An expectation value from energy bounds for a quadratic-plus-quartic potential in two dimensions

(a) A particle in two dimensions has H = −∇² + V with V = 2r⁴ + r² (ħ²/2m = 1). E₀ is its lowest energy. Enclose ⟨r²⟩₀, the average in the eigenstate of energy E₀.
(b) E₀ is its lowest energy with angular momentum ℓ = 1. The rest is as in (a).

Bounds are rounded outwards (lower ones down, upper ones up). Gaps and percentages come from the rounded numbers as printed.

(a) The ground state has no node, so work among radial states. Here ∇²ψ = ψ″ + ψ′/r, with weight r.

If H + λO ≥ e, then E₀ + λ⟨O⟩₀ ≥ e. With an upper bound on E₀, each sign of λ bounds ⟨O⟩₀ from one side. Here O = r². Take ψ = (1 + 2r²/3)φ with φ = e^(−3r²/2), so that ψ′/φ = −2r³ − 5r/3. Averaging over the normalized φ², ⟨rⁿ⁺²⟩/⟨rⁿ⟩ = (n + 2)/6, so ⟨r²⟩ = 1/3, ⟨r⁴⟩ = 2/9, ⟨r⁶⟩ = 2/9 and ⟨r⁸⟩ = 8/27. Then
  norm = ⟨4r⁴/9 + 4r²/3 + 1⟩ = 8/81 + 4/9 + 1 = 125/81
  kinetic = ⟨4r⁶ + 20r⁴/3 + 25r²/9⟩ = 8/9 + 40/27 + 25/27 = 89/27
  potential = ⟨8r⁸/9 + 28r⁶/9 + 10r⁴/3 + r²⟩ = 64/243 + 56/81 + 20/27 + 1/3 = 493/243
and E₀ ≤ (89/27 + 493/243)/(125/81) = 1294/375 < 3.451. That decimal is used below.

For real W(r), integrating ‖ψ′ + Wψ‖² by parts gives H = A†A + U, with A = d/dr + W and U = V + div W − W², where div W = W′ + W/r (it is enough to treat ψ that vanish near r = 0). As A†A ≥ 0, H ≥ inf U, and a number lies under U if the difference can be written with no negative term.

With λ = 3, V becomes 2r⁴ + 4r². For W = 8r²/15 + 31r/15 + 17/300,
  div W = 8r/5 + 62/15 + 17/(300r) and W² = 64r⁴/225 + 496r³/225 + 4873r²/1125 + 527r/2250 + 289/90000
  U = 386r⁴/225 − 496r³/225 − 373r²/1125 + 3073r/2250 + 371711/90000 + 17/(300r)
  r(U − 116/25) = 386r⁵/225 − 496r⁴/225 − 373r³/1125 + 3073r²/2250 − 45889r/90000 + 17/300 = (r − 1/4)²[(r − 4/5)²(386r/225 + 1609/1152) + 73r²/48000 + 2219r/90000] + 4733r/720000 + 23/28800 ≥ 0
so H + 3O ≥ 116/25 = 4.64. Hence ⟨O⟩₀ ≥ (116/25 − 3.451)/3 = 1189/3000 > 0.396.

With λ = −3, V becomes 2r⁴ − 2r². For W = r,
  div W = 2 and W² = r²
  U = 2r⁴ − 3r² + 2
  U − 7/8 = 2r⁴ − 3r² + 9/8 = 2(r² − 3/4)² ≥ 0
so H − 3O ≥ 7/8 = 0.875. Hence ⟨O⟩₀ ≤ (7/8 − 3.451)/(−3) = 322/375 < 0.859.

So 0.396 ≤ ⟨r²⟩₀ ≤ 0.859, a gap of 105% of the observable's standard deviation (0.440). Numerically (uncertified) ⟨r²⟩₀ ≈ 0.4726. On the same scale the lower bound misses it by 17%, and the upper by 88%.

(b) Writing ψ = re^(iθ)f(r) makes f a radial function in 4 dimensions, with ∇²f = f″ + 3f′/r and weight r³.

Take f = (1 + 5r²/6)φ with φ = e^(−5r²/3), so that f′/φ = −25r³/9 − 5r/3. Averaging over the normalized φ², ⟨rⁿ⁺²⟩/⟨rⁿ⟩ = 3(n + 4)/20, so ⟨r²⟩ = 3/5, ⟨r⁴⟩ = 27/50, ⟨r⁶⟩ = 81/125 and ⟨r⁸⟩ = 243/250. Then
  norm = ⟨25r⁴/36 + 5r²/3 + 1⟩ = 3/8 + 1 + 1 = 19/8
  kinetic = ⟨625r⁶/81 + 250r⁴/27 + 25r²/9⟩ = 5 + 5 + 5/3 = 35/3
  potential = ⟨25r⁸/18 + 145r⁶/36 + 11r⁴/3 + r²⟩ = 27/20 + 261/100 + 99/50 + 3/5 = 327/50
and E₀ ≤ (35/3 + 327/50)/(19/8) = 10924/1425 < 7.666. That decimal is used below.

For real W(r), integrating ‖f′ + Wf‖² by parts gives H = A†A + U, with A = d/dr + W and U = V + div W − W², where div W = W′ + 3W/r (it is enough to treat f that vanish near r = 0).

With λ = 2, V becomes 2r⁴ + 3r². For W = 41r²/50 + 42r/25 + 17/100,
  div W = 41r/10 + 168/25 + 51/(100r) and W² = 1681r⁴/2500 + 1722r³/625 + 7753r²/2500 + 357r/625 + 289/10000
  U = 3319r⁴/2500 − 1722r³/625 − 253r²/2500 + 4411r/1250 + 66911/10000 + 51/(100r)
  r(U − 459/50) = 3319r⁵/2500 − 1722r⁴/625 − 253r³/2500 + 4411r²/1250 − 24889r/10000 + 51/100 = (r − 1/2)²[(3319/2500)r(r − 7/6)² + (6263/3750)(r − 11/10)² + 1481r/225000 + 194/46875] + 51r/40000 + 3/800 ≥ 0
so H + 2O ≥ 459/50 = 9.18. Hence ⟨O⟩₀ ≥ (459/50 − 7.666)/2 = 757/1000 = 0.757.

With λ = −1, V becomes 2r⁴. For W = r² + 23r/25 + 11/50,
  div W = 5r + 92/25 + 33/(50r) and W² = r⁴ + 46r³/25 + 804r²/625 + 253r/625 + 121/2500
  U = r⁴ − 46r³/25 − 804r²/625 + 2872r/625 + 9079/2500 + 33/(50r)
  r(U − 673/100) = r⁵ − 46r⁴/25 − 804r³/625 + 2872r²/625 − 3873r/1250 + 33/50 = (r − 6/5)²[(r − 1/2)²(r + 4751/3150) + (289/5600)(r − 64/51)²] + r⁴/7200 + 227r³/45000 ≥ 0
so H − O ≥ 673/100 = 6.73. Hence ⟨O⟩₀ ≤ (673/100 − 7.666)/(−1) = 117/125 = 0.936.

So 0.757 ≤ ⟨r²⟩₀ ≤ 0.936, a gap of 33% of the observable's standard deviation (0.547). Numerically (uncertified) ⟨r²⟩₀ ≈ 0.8361. On the same scale the lower bound misses it by 14%, and the upper by 18%.